The spin of six strongly repelling electrons on a seven-site cluster with 14 bonds

The seven sites have one orbital each, and the 14 bonds are 1–2–…–7, 1–6, 1–7, 2–5, 3–6, 3–7, 4–6, 4–7 and 5–7. The Hamiltonian is H = −t Σ hᵢⱼ + U Σ nᵢ↑nᵢ↓, where hᵢⱼ = Σσ (c†ᵢσ cⱼσ + h.c.) hops along a bond. Here t = −1, so energies are in units of |t|.

This finite Hubbard model holds six electrons, and E(S) is its lowest energy with total spin S. Which spin does the ground state have at large U, and from which U on can that be proved?

Each U that suffices for the proof is rounded up, as are bounds marked ≤, and any U up to which a trial state wins is rounded down. Ratios and percentages come from the printed numbers.

The one-electron levels are −2.73205, −1.32887, −1, 0, 0.18144, 0.73205 and 4.14743. The fully polarized state fills the lowest six, for an energy of −4.1474 at any U. There is one hole, and the product of the matrix elements −t is positive around every loop, so Nagaoka's theorem puts that state among the lowest at U = ∞. Let T be the hopping, P project on states with no doubly occupied site, and Q = 1 − P. At U = ∞ only PTP is left.

S | multiplets in P | in Q | lowest of T | lowest of PTP
0 | 35 | 455 | −10.1218 | −3.3531
1 | 63 | 525 | −9.1218 | −3.8065
2 | 35 | 105 | −7.6115 | −3.9701
3 | 7 | 0 | −4.1474 | −4.1474

The septet wins at U = ∞, and since that state feels no repulsion, its energy E* ≈ −4.1474 is an upper bound at every U. For another spin, let γ be the height of PTP above E*, and κ the depth of T below E*, so that Q(H − E*)Q ≥ U − κ. With B = QTP, the Schur complement shows that this spin lies above E* once U > κ + ‖B(PTP − E*)⁻¹B†‖, and more crudely once U > κ + ‖B‖²/γ. For S = 2 the crude value is about 3.4641 + 17.84/0.1773. Keeping all of QHQ gives the exact U at which the spin passes E*. Each value is rounded up and verified (0.3 s in all), and covers every larger U.

S | κ | γ | ‖B‖² | U that suffices: crude | with the resolvent | with all of QHQ
0 | 5.9744 | 0.7943 | 28.31 | 41.7 | 21.2 | 13.7
1 | 4.9744 | 0.3409 | 25.05 | 78.5 | 31.4 | 25.3
2 | 3.4641 | 0.1773 | 17.84 | 105 | 39 | 34.7

So the ground state is a septet for every U ≥ 34.7. The crude test asks for 3.0 times that, and the resolvent for 1.12 times. Trial states show where full polarization fails. Moving the top electron to the lowest orbital with its spin reversed gains 3.4641, and costs U times the double occupancy Σ⟨nᵢ↑⟩⟨nᵢ↓⟩ = 0.595×0.168 + 0.502×0.224 + 2×0.856×0.195 + 0.635×0.008 + 2×0.778×0.105 ≈ 0.715. A Gutzwiller factor g on the doubly occupied amplitudes trades one for the other.

g | ⟨T⟩ − E* ≤ | double occupancy ≤ | beats E* for U <
1 | −3.4641 | 0.71464 | 4.84
0.7 | −3.2774 | 0.55099 | 5.94
0.5 | −2.7540 | 0.38502 | 7.15
0.3 | −1.6172 | 0.18393 | 8.79
0.2 | −0.7773 | 0.09106 | 8.53
0.1 | 0.1856 | 0.02444 | never

The best state with one reversed spin beats E* up to U = 34.6. The threshold for full polarization therefore lies between 34.6 and 34.7. The table's best Gutzwiller state gets to 25% of the latter. Uncertified values of E(S) − E*, for the spins that depend on U, are:

U | S = 0 | S = 1 | S = 2
1 | −4.510 | −3.938 | −2.792
2 | −3.275 | −3.100 | −2.219
5 | −1.551 | −1.552 | −1.129
10 | −0.396 | −0.588 | −0.483
20 | 0.287 | −0.095 | −0.141
50 | 0.587 | 0.172 | 0.057
100 | 0.690 | 0.257 | 0.118

Other electron numbers N < 7 go the same way.

N | E* | other S | κ | γ | ‖B‖² | U with the resolvent | with all of QHQ
2 | −4.4678 (S = 0) | 1 | −0.4069 | 0.4069 | 0.00 | 0 | 0
3 | −5.5372 (S = 1/2) | 3/2 | −0.4763 | 0.4763 | 0.00 | 0 | 0
4 | −5.8767 (S = 1) | 0 | 2.2451 | 0.5106 | 23.04 | 20.1 | 14.5
4 | the same | 2 | −0.8158 | 0.8158 | 0.00 | 0 | 0
5 | −5.2925 (S = 3/2) | 1/2 | 3.8293 | 0.1280 | 24.98 | 75.9 | 70.1
5 | the same | 5/2 | −0.4130 | 0.4130 | 0.00 | 0 | 0